Local energies for a lattice exciton on a graph of six sites and twelve bonds

The bonds ⟨ij⟩ are 1–2, 1–3, 1–4, 2–3, 2–4, 2–5, 3–4, 3–5, 3–6, 4–5, 4–6, 5–6. An electron hops with amplitude −t and a hole with −t′. They have energy U on the same site and V on bonded sites. Enclose the lowest eigenvalue E₀ for
  (a) t = 2 on 1–2, 5–6 and 1 elsewhere; t′ = 3 on 2–3, 2–4, 2–5, 3–5, 4–5 and 2 elsewhere; U = −2; V = −2
  (b) t = 1 on 2–3, 2–4, 3–5, 4–5 and 3 elsewhere; t′ = 2 on 1–2, 5–6, 1 on 2–3, 2–4, 3–5, 4–5 and 3 elsewhere; U = −4; V = −2

Bounds are rounded outwards (lower ones down, upper ones up). Percentages come from the rounded numbers as printed.

(a) Let ψ depend on the particles' sites, in the order named. No off-diagonal element is positive, so by Perron–Frobenius some ground state is nonnegative and has every symmetry. Up to the site permutations (3 4) and (1 6)(2 5), the amplitudes (with their weights) are ψ₁ on [1,1] (2), ψ₂ on [1,2] (2), ψ₃ on [1,3] (4), ψ₄ on [1,5] (2), ψ₅ on [1,6] (2), ψ₆ on [2,1] (2), ψ₇ on [2,2] (2), ψ₈ on [2,3] (4), ψ₉ on [2,5] (2), ψ₁₀ on [2,6] (2), ψ₁₁ on [3,1] (4), ψ₁₂ on [3,2] (4), ψ₁₃ on [3,3] (2), ψ₁₄ on [3,4] (2). The weight w counts the configurations that share an amplitude. H is symmetric for the squared norm Σ wψ², and ⟨H⟩ = Σ wψ(Hψ)/Σ wψ². On the amplitudes, H acts as
  (Hψ)₁ = −2ψ₁ − 2ψ₂ − 4ψ₃ − 2ψ₆ − 2ψ₁₁
  (Hψ)₂ = −2ψ₁ − 2ψ₂ − 6ψ₃ − 3ψ₄ − 2ψ₇ − 2ψ₁₂
  (Hψ)₃ = −2ψ₁ − 3ψ₂ − 4ψ₃ − 3ψ₄ − 2ψ₅ − 2ψ₈ − ψ₁₃ − ψ₁₄
  (Hψ)₄ = −3ψ₂ − 6ψ₃ − 2ψ₅ − 2ψ₉ − 2ψ₁₂
  (Hψ)₅ = −4ψ₃ − 2ψ₄ − 2ψ₁₀ − 2ψ₁₁
  (Hψ)₆ = −2ψ₁ − 2ψ₆ − 2ψ₇ − 4ψ₈ − ψ₁₀ − 2ψ₁₁
  (Hψ)₇ = −2ψ₂ − 2ψ₆ − 2ψ₇ − 6ψ₈ − 4ψ₉ − 2ψ₁₂
  (Hψ)₈ = −2ψ₃ − 2ψ₆ − 3ψ₇ − 5ψ₈ − 3ψ₉ − 2ψ₁₀ − ψ₁₃ − ψ₁₄
  (Hψ)₉ = −2ψ₄ − 4ψ₇ − 6ψ₈ − 2ψ₉ − 2ψ₁₀ − 2ψ₁₂
  (Hψ)₁₀ = −2ψ₅ − ψ₆ − 4ψ₈ − 2ψ₉ − 2ψ₁₁
  (Hψ)₁₁ = −ψ₁ − ψ₅ − ψ₆ − ψ₁₀ − 3ψ₁₁ − 2ψ₁₂ − 2ψ₁₃ − 2ψ₁₄
  (Hψ)₁₂ = −ψ₂ − ψ₄ − ψ₇ − ψ₉ − 2ψ₁₁ − 6ψ₁₂ − 3ψ₁₃ − 3ψ₁₄
  (Hψ)₁₃ = −2ψ₃ − 2ψ₈ − 4ψ₁₁ − 6ψ₁₂ − 2ψ₁₃ − 3ψ₁₄
  (Hψ)₁₄ = −2ψ₃ − 2ψ₈ − 4ψ₁₁ − 6ψ₁₂ − 3ψ₁₃ − 2ψ₁₄
The row sums are −12, −17, −18, −15, −10, −13, −18, −19, −18, −11, −13, −18, −19, −19, so E₀ ≥ −19 (Gershgorin).

For any positive ψ, the lowest level is a weighted average of the entry-by-entry ratios Hψ/ψ, as the overlap of ψ with that nonnegative ground state shows. So the least ratio is a lower bound (Barta), while ⟨H⟩ is an upper bound. ψ = (3, 5, 5, 5, 3, 4, 6, 6, 6, 4, 4, 6, 6, 6) gives Hψ = (−52, −85, −86, −75, −46, −62, −102, −104, −102, −54, −62, −102, −104, −104), with ratios of about −17.33, −17, −17.2, −15, −15.33, −15.5, −17, −17.33, −17, −13.5, −15.5, −17, −17.33, −17.33. The least gives E₀ ≥ −52/3 ≥ −17.3334, and ⟨H⟩ = (−312 − 850 − 1720 − 750 − 276 − 496 − 1224 − 2496 − 1224 − 432 − 992 − 2448 − 1248 − 1248)/(18 + 50 + 100 + 50 + 18 + 32 + 72 + 144 + 72 + 32 + 64 + 144 + 72 + 72) = −3929/235 ≤ −16.7191.

ψ = (6, 10, 10, 9, 6, 7, 12, 12, 12, 7, 7, 12, 12, 12) gives Hψ = (−100, −167, −169, −150, −86, −119, −202, −204, −200, −105, −119, −201, −204, −204), with ratios of about −16.67, −16.7, −16.9, −16.67, −14.33, −17, −16.83, −17, −16.67, −15, −17, −16.75, −17, −17. The least gives E₀ ≥ −17, and ⟨H⟩ = (−1200 − 3340 − 6760 − 2700 − 1032 − 1666 − 4848 − 9792 − 4800 − 1470 − 3332 − 9648 − 4896 − 4896)/(72 + 200 + 400 + 162 + 72 + 98 + 288 + 576 + 288 + 98 + 196 + 576 + 288 + 288) ≤ −16.7629.

Hence −17 ≤ E₀ ≤ −16.7629, a gap of 1.6% of the trial energy's depth below the best unsymmetrized configuration (at −2). Numerically (uncertified) E₀ ≈ −16.7787, so the lower bound has 93% of the slack.

(b) Now
  (Hψ)₁ = −4ψ₁ − 2ψ₂ − 6ψ₃ − 3ψ₆ − 6ψ₁₁
  (Hψ)₂ = −2ψ₁ − 2ψ₂ − 2ψ₃ − 3ψ₄ − 3ψ₇ − 6ψ₁₂
  (Hψ)₃ = −3ψ₁ − ψ₂ − 5ψ₃ − ψ₄ − 3ψ₅ − 3ψ₈ − 3ψ₁₃ − 3ψ₁₄
  (Hψ)₄ = −3ψ₂ − 2ψ₃ − 2ψ₅ − 3ψ₉ − 6ψ₁₂
  (Hψ)₅ = −6ψ₃ − 2ψ₄ − 3ψ₁₀ − 6ψ₁₁
  (Hψ)₆ = −3ψ₁ − 2ψ₆ − 2ψ₇ − 6ψ₈ − 3ψ₁₀ − 2ψ₁₁
  (Hψ)₇ = −3ψ₂ − 2ψ₆ − 4ψ₇ − 2ψ₈ − 6ψ₉ − 2ψ₁₂
  (Hψ)₈ = −3ψ₃ − 3ψ₆ − ψ₇ − 8ψ₈ − ψ₉ − 3ψ₁₀ − ψ₁₃ − ψ₁₄
  (Hψ)₉ = −3ψ₄ − 6ψ₇ − 2ψ₈ − 2ψ₉ − 2ψ₁₀ − 2ψ₁₂
  (Hψ)₁₀ = −3ψ₅ − 3ψ₆ − 6ψ₈ − 2ψ₉ − 2ψ₁₁
  (Hψ)₁₁ = −3ψ₁ − 3ψ₅ − ψ₆ − ψ₁₀ − 5ψ₁₁ − 2ψ₁₂ − 3ψ₁₃ − 3ψ₁₄
  (Hψ)₁₂ = −3ψ₂ − 3ψ₄ − ψ₇ − ψ₉ − 2ψ₁₁ − 8ψ₁₂ − ψ₁₃ − ψ₁₄
  (Hψ)₁₃ = −6ψ₃ − 2ψ₈ − 6ψ₁₁ − 2ψ₁₂ − 4ψ₁₃ − 6ψ₁₄
  (Hψ)₁₄ = −6ψ₃ − 2ψ₈ − 6ψ₁₁ − 2ψ₁₂ − 6ψ₁₃ − 2ψ₁₄
The row sums are −21, −18, −22, −16, −17, −18, −19, −21, −17, −16, −21, −20, −26, −24, so E₀ ≥ −26.

ψ = (4, 3, 4, 3, 3, 3, 3, 4, 3, 3, 4, 3, 5, 5) gives Hψ = (−79, −58, −89, −50, −63, −65, −59, −78, −53, −56, −83, −66, −112, −102), with ratios of about −19.75, −19.33, −22.25, −16.67, −21, −21.67, −19.67, −19.5, −17.67, −18.67, −20.75, −22, −22.4, −20.4. The least gives E₀ ≥ −112/5 = −22.4, and ⟨H⟩ = (−632 − 348 − 1424 − 300 − 378 − 390 − 354 − 1248 − 318 − 336 − 1328 − 792 − 1120 − 1020)/(32 + 18 + 64 + 18 + 18 + 18 + 18 + 64 + 18 + 18 + 64 + 36 + 50 + 50) = −4994/243 ≤ −20.5514.

ψ = (13, 9, 15, 8, 11, 10, 8, 12, 7, 9, 14, 10, 19, 18) gives Hψ = (−274, −182, −311, −160, −217, −202, −165, −250, −148, −177, −292, −211, −402, −368), with ratios of about −21.08, −20.22, −20.73, −20, −19.73, −20.2, −20.625, −20.83, −21.14, −19.67, −20.86, −21.1, −21.16, −20.44. The least gives E₀ ≥ −402/19 ≥ −21.1579, and ⟨H⟩ = (−7124 − 3276 − 18660 − 2560 − 4774 − 4040 − 2640 − 12000 − 2072 − 3186 − 16352 − 8440 − 15276 − 13248)/(338 + 162 + 900 + 128 + 242 + 200 + 128 + 576 + 98 + 162 + 784 + 400 + 722 + 648) = −7103/343 ≤ −20.7084.

Hence −21.1579 ≤ E₀ ≤ −20.7084, a gap of 2.7% of the trial energy's depth below the best unsymmetrized configuration (at −4). Numerically E₀ ≈ −20.7175, so the lower bound has 98% of the slack.